Two-electron density-matrix bounds for oxazole (C₃H₃NO), (12e, 11o)

The model geometry is planar Cs, with these bond lengths in Å: C1–C2 1.36; C1–N 1.37; C2–O 1.35; C3–O 1.34; C3–N 1.29; C1–H1 1.07; C2–H2 1.07; C3–H3 1.07. Angles: N–C1–C2 108°, O–C2–C1 108°, H1–C1–C2 130°, H2–C2–C1 134°, H3–C3–N 126°. H is the Coulomb Hamiltonian of 12 electrons in the 11 natural orbitals of a ¹A′ CASSCF/def2-SVP solution, with 12 inner orbitals (12 a′) kept full. This finite model is defined by its integrals in double precision, and its lower bounds say nothing about the continuum.

Orbitals (Cs labels; main atomic weights):
1 (a″): π(C–O); O 2p 83%
2 (a′): σ(C3–N, C3–H3); C3 2s 32%, H3 1s 25%, N 2p 23%
3 (a′): σ(C2–H2); H2 1s 42%, C2 2p 37%
4 (a′): σ(C3–N, C3–H3); C3 2p 48%, N 2p 29%
5 (a″): π(C–N); N 2p 45%, C1 2p 32%
6 (a″): π(C1–C2, C3–N); C2 2p 38%, C3 2p 28%, C1 2p 20%
7 (a″): π*(C–C, C–O); C2 2p 38%, C3 2p 24%, C1 2p 21%
8 (a″): π*(C–C, C–N); N 2p 38%, C3 2p 27%, C1 2p 26%
9 (a′): σ*(C3–N, C3–H3); C3 2s 40%, N 2p 21%, H3 1s 14%
10 (a′): σ*(C2–H2); H2 1s 53%, C2 2p 21%
11 (a′): σ*(C3–N, C3–H3); C3 2p 39%, H3 1s 39%

The determinant Φ with occupations |22222200000⟩ lies at −244.4414 hartree. E is H's lowest singlet eigenvalue, in millihartree (mEh) from there, and −E will be called the correlation energy. How closely does each positivity condition bound E, and what does it forbid?

Energy bounds are rounded outwards (lower ones down, upper ones up). The gaps and percentages that follow come from the printed numbers, and are rounded down where marked ≥.

⟨H⟩ is linear in the one- and two-electron density matrices (the moments), so its minimum under conditions that every state obeys is a lower bound, here certified in interval arithmetic. The minimizing moments are called the optimum. With annihilators a, occupations n = a†a and their total N, ⟨B†B⟩ ≥ 0 for any linear combination B of monomials aa (D), a†a† (Q) or a†a (G). For aaa (T1) or a†aa (T2), the three-electron terms cancel in ⟨B†B + BB†⟩ ≥ 0. The moments are spin-invariant, and obey the sum rules ⟨X(N − 12)⟩ = ⟨XS_z⟩ = 0 for X = 1 or a†a. So the 12 electrons form 21 singlet and 45 triplet pairs, and the 10 holes 15 and 30. The 1,957 distinct moments fill blocks of these sizes.
operators | A′ | A″
D, Q, spin 0 | 36 | 30
D, Q, spin 1 | 25 | 30
G, spin 0 | 61 | 60
G, spin 1 | 61 | 60
T1, spin 1/2 | 220 | 220
T1, spin 3/2 | 80 | 85
T2, spin 1/2 | 666 | 665
T2, spin 3/2 | 300 | 305

H couples Φ by V = 112 mEh to a function with occupations |22221111000⟩ that lies Δ = 893 above it, so those two alone reach about Δ/2 − √(V² + Δ²/4) = −14. Full CI (30,592 ¹A′ functions) gives a state Ψ with the leading weights |22222200000⟩ 0.906, |22221111000⟩ 0.019, |22222020000⟩ 0.019, |22220202000⟩ 0.0075, |22022200020⟩ 0.0065, |22222002000⟩ 0.0047 and occupations 1.994, 1.983, 1.982, 1.979, 1.949, 1.917, 0.080, 0.061, 0.021, 0.018, 0.017. Ψ proves E ≤ −128.619 and is numerically exact, so a lower bound's gap to that is its own slack. Among cheaper upper bounds, CISD (256 functions) gives −119.7, CISDT (1,756 functions) gives −120.5 and CISDTQ (6,814 functions) gives −128.35.

In the ladder, Pauli caps each spin orbital at one electron. An eigenvalue is the least value of a condition's mean square over B with coefficients of norm 1, and the last column has those below −10⁻⁵ of the next two conditions, at each optimum.
conditions | E ≥ | gap | gap over −E | seconds | eigenvalues
D | −11630 | 11501.381 | 8942% | 3.3 | Q −5.0, G −30
D+Pauli | −7876 | 7747.381 | 6024% | 3.5 | Q −1.0, G −10
DQ | −1786 | 1657.381 | 1289% | 3.9 | G −3.7, T1 −0.50
DG | −157.7 | 29.081 | 23% | 4.9 | Q −0.040, T1 −0.040
DQG | −145.03 | 16.411 | 13% | 5.4 | T1 −0.0076, T2 −0.016
DQG+T1 | −133.38 | 4.761 | 3.7% | 13 | T2 −0.0046
DQG+T2 | −129.095 | 0.476 | 0.37% | 135 | T1 −0.00005
DQG+T1+T2 | −129.090 | 0.471 | 0.37% | 126 | –

D alone lets orbital 3 [σ(C2–H2)] hold 5.87 electrons, and Pauli closes 33% of the D gap.

The D+Pauli optimum violates Q, for example on orbital 3 [σ(C2–H2)]. For B = a†₃↑a†₃↓, B†B = (1−n₃↑)(1−n₃↓) = 1 − n₃↑ − n₃↓ + n₃↑n₃↓ has the mean 0.008 in Ψ, but −0.962 in that optimum. In all, Q closes 79% of the D+Pauli gap. Imposing this inequality alone gives E ≥ −7455, or 6.9% of the gain from Q.

The DQ optimum violates G, for example on orbitals 3 [σ(C2–H2)], 4 [σ(C3–N, C3–H3)], 9 [σ*(C3–N, C3–H3)] and 10 [σ*(C2–H2)]. Take B₁ = a†₃↑a₄↓ and B₂ = a†₁₀↑a₉↓.
rounded mean of | Ψ | DQ
B₁†B₁ = (1−n₃↑)n₄↓ = n₄↓ − n₃↑n₄↓ | 0.009 | 0.200
B₂†B₂ = n₉↓(1−n₁₀↑) = n₉↓ − n₉↓n₁₀↑ | 0.010 | −0.144
B₁†B₂ = a†₄↓a₃↑a†₁₀↑a₉↓ = a†₄↓a†₁₀↑a₉↓a₃↑ | 0.000 | −0.823
The last column's −0.144 for B₂ is already impossible, and the cross term makes it worse. For B = B₁ + B₂, ⟨B†B⟩ = 0.200 − 0.144 − 2×0.823 = −1.590, against 0.019 in Ψ. In all, G closes 99.0% of the DQ gap. Imposing this 2×2 block alone gives E ≥ −1783, or 0.2% of the gain from G. All of G on these 4 orbitals gives E ≥ −1708, or 4.8% of that gain.

The DG optimum violates Q, for example on orbitals 1 [π(C–O)] and 7 [π*(C–C, C–O)]. Take B₁ = a†₇↑a†₇↓ and B₂ = a†₁↑a†₁↓.
rounded mean of | Ψ | DG
B₁†B₁ = (1−n₇↑)(1−n₇↓) = 1 − n₇↑ − n₇↓ + n₇↑n₇↓ | 0.946 | 0.941
B₂†B₂ = (1−n₁↑)(1−n₁↓) = 1 − n₁↑ − n₁↓ + n₁↑n₁↓ | 0.002 | 0.003
B₁†B₂ = a₇↓a₇↑a†₁↑a†₁↓ = a†₁↑a†₁↓a₇↓a₇↑ | −0.038 | −0.096
In the last column the cross term's size exceeds the Cauchy–Schwarz limit √(0.941×0.003) = 0.053. For B = B₁ + 7B₂, ⟨B†B⟩ = 0.941 + 49×0.003 − 14×0.096 = −0.256, against 0.512 in Ψ. In all, Q closes 44% of the DG gap. Imposing this 2×2 block alone gives E ≥ −156.4, or 10% of the gain from Q. All of Q on these 2 orbitals gives E ≥ −154.2, or 28% of that gain.

The DQG optimum violates T1, for example on orbitals 5 [π(C–N)], 6 [π(C1–C2, C3–N)] and 8 [π*(C–C, C–N)]. For B = a₈↑a₆↑a₅↑ (braces are anticommutators), {B†, B} = n₅↑n₆↑n₈↑ + (1−n₅↑)(1−n₆↑)(1−n₈↑) = 1 − n₅↑ − n₆↑ − n₈↑ + n₅↑n₆↑ + n₅↑n₈↑ + n₆↑n₈↑ has the mean 0.002 in Ψ, but −0.003 in that optimum. In all, T1 closes 71% of the DQG gap. Imposing this inequality alone gives E ≥ −144.94, or 0.8% of the gain from T1. All of T1 on these 3 orbitals gives E ≥ −144.89, or 1.2% of that gain.

The DQG optimum violates T2, for example on orbitals 3 [σ(C2–H2)], 8 [π*(C–C, C–N)] and 10 [σ*(C2–H2)]. Take B₁ = a†₈↑a₁₀↑a₃↑ and B₂ = a†₈↓a₁₀↑a₃↓.
rounded mean of | Ψ | DQG
{B₁†, B₁} = n₃↑(1−n₈↑)n₁₀↑ + (1−n₃↑)n₈↑(1−n₁₀↑) = n₈↑ − n₃↑n₈↑ + n₃↑n₁₀↑ − n₈↑n₁₀↑ | 0.0008 | −0.0001
{B₂†, B₂} = n₃↓(1−n₈↓)n₁₀↑ + (1−n₃↓)n₈↓(1−n₁₀↑) | 0.0011 | −0.0004
{B₁†, B₂} = −[n₁₀↑ + (1−n₁₀↑)]a†₃↑a†₈↓a₈↑a₃↓ = −a†₃↑a†₈↓a₈↑a₃↓ | 0.0000 | −0.0018
The last column's −0.0004 for B₂ is already impossible, and the cross term makes it worse. For B = B₁ + B₂, ⟨B†B + BB†⟩ = −0.0001 − 0.0004 − 2×0.0018 = −0.0041, against 0.0019 in Ψ. In all, T2 closes 97% of the DQG gap. Imposing this 2×2 block alone gives E ≥ −145.00, or 0.2% of the gain from T2. All of T2 on these 3 orbitals gives E ≥ −144.96, or 0.4% of that gain.

The DQG+T1 optimum violates T2, for example on orbitals 1 [π(C–O)] and 8 [π*(C–C, C–N)]. For B = a†₁↓a₈↑a₁↑, {B†, B} = n₁↑(1−n₁↓)n₈↑ + (1−n₁↑)n₁↓(1−n₈↑) = n₁↓ − n₁↑n₁↓ + n₁↑n₈↑ − n₁↓n₈↑ has the mean 0.00029 in Ψ, but −0.00014 in that optimum. In all, T2 closes 90% of the DQG+T1 gap. Imposing this inequality alone gains next to nothing. All of T2 on these 2 orbitals gains next to nothing.

The optima's moments, here and above, are uncertified. In this selection, n with no arrow counts both spins, and S is an orbital's spin.
rounded mean of | Ψ | DQG+T1+T2 | DQG+T1 | DQG | DQ
n₁ | 1.994 | 1.994 | 1.992 | 1.990 | 1.707
n₂ | 1.983 | 1.983 | 1.982 | 1.979 | 1.135
n₃ | 1.982 | 1.982 | 1.981 | 1.979 | 1.002
n₄ | 1.979 | 1.979 | 1.976 | 1.978 | 1.137
n₅ | 1.949 | 1.949 | 1.948 | 1.940 | 1.112
n₆ | 1.917 | 1.916 | 1.913 | 1.905 | 1.068
n₇ | 0.080 | 0.080 | 0.084 | 0.095 | 1.044
n₈ | 0.061 | 0.061 | 0.065 | 0.070 | 1.001
n₉ | 0.021 | 0.021 | 0.022 | 0.023 | 0.890
n₁₀ | 0.018 | 0.018 | 0.019 | 0.020 | 0.998
n₁₁ | 0.017 | 0.017 | 0.018 | 0.020 | 0.905
a†₇↑a†₇↓a₆↓a₆↑ | −0.136 | −0.136 | −0.135 | −0.147 | −0.355
a†₈↑a†₈↓a₅↓a₅↑ | −0.089 | −0.089 | −0.093 | −0.118 | 0.000
a†₁₀↑a†₁₀↓a₃↓a₃↑ | −0.084 | −0.084 | −0.084 | −0.088 | 0.001
S₅·S₆ | −0.013 | −0.013 | −0.012 | −0.010 | 0.079
S₇·S₈ | −0.012 | −0.012 | −0.010 | −0.005 | 0.102

So −129.090 ≤ E ≤ −128.619. CISD provably holds at least 119.7/145.03 ≥ 82.5% of the correlation energy by DQG, and 119.7/129.090 ≥ 92.7% by DQG+T1+T2.